Onsager's bound for 17 line charges in a round harmonic trap

17 classical line charges (or point vortices) move in a plane: 2 of kind A (charge q = 3, stiffness s = 1), 12 of kind B (charge q = 3, stiffness s = 3) and 3 of kind C (charge q = 1, stiffness s = 6). A pair at distance r has the energy −qq′ ln r, and the trap gives each particle qsρ²/2, where ρ is its distance from the centre. Enclose the lowest energy E₀.

Bounds are rounded outwards (lower ones down, upper ones up). Percentage gaps come from the printed bounds.

Onsager's idea is to smear each charge over a disc of radius a. By Newton's theorem that can only lower the repulsions, and it adds the self-energy q²(1/8 − ½ ln a). The result is a charged fluid, whose energy is convex in its density, so it can't lie below the fluid's equilibrium.

The fluid. A layer that encloses the charge y balances at ρ² = y/s, and adds (y/2)(1 − ln(y/s)) per unit charge, whose integral is y²(3/8 − ¼ ln(y/s)). Stiffer kinds lie inside, with empty gaps between them.
kind | y | ρ | energy
C | 0 to 3 | 0 to 0.707 | 4.9
B | 3 to 39 | 1 to 3.606 | −408.3
A | 39 to 45 | 6.245 to 6.708 | −345.1
The total is −748.5.

Smearing also raises a particle's trap energy by (1/4)qsa². The two costs are least at a² = q/s, when the disc has the fluid's density, and then total q²(3/8 − ½ ln a). The table uses the unrounded a.
kind | a | cost each | cost in all
A | 1.7321 | 0.90312 | 1.8
B | 1 | 3.375 | 40.5
C | 0.4082 | 0.82294 | 2.5
Subtracting 44.8 gives E₀ ≥ −793.3.

The best of 300 numerical descents gives −793.3 ≤ E₀ ≤ −779.6. Its particles lie at these ρ:
kind | fluid | crystal | 2a | median distance to the nearest particle of any kind
A | 6.24–6.71 | 2 at 6.29 | 3.46 | 3.99
B | 1.00–3.61 | 2 at 1.33, 2 at 2.30, 4 at 2.71, 4 at 2.96 | 2.00 | 1.58
C | 0.00–0.71 | 1 at 0.00, 2 at 0.62 | 0.82 | 0.62

Overlapping discs account for 1.8% of the gap (uncertified, from unrounded values): 14 BB pairs within 2.00, the closest at 1.58 (1.7%); 2 BC pairs within 1.41, the closest at 1.33 (under 0.1%) and 2 CC pairs within 0.82, the closest at 0.62 (0.1%). The rest is the smeared crystal's energy above the fluid's. Relative to Σq² = 129, the gap is 11%. Other shapes, each at its best size, do no better:
smearing | lower bound | gap
hollow rings | −799.5 | 15%
Gaussian clouds | −795.8 | 13%
discs of one radius, 0.989 | −797.6 | 14%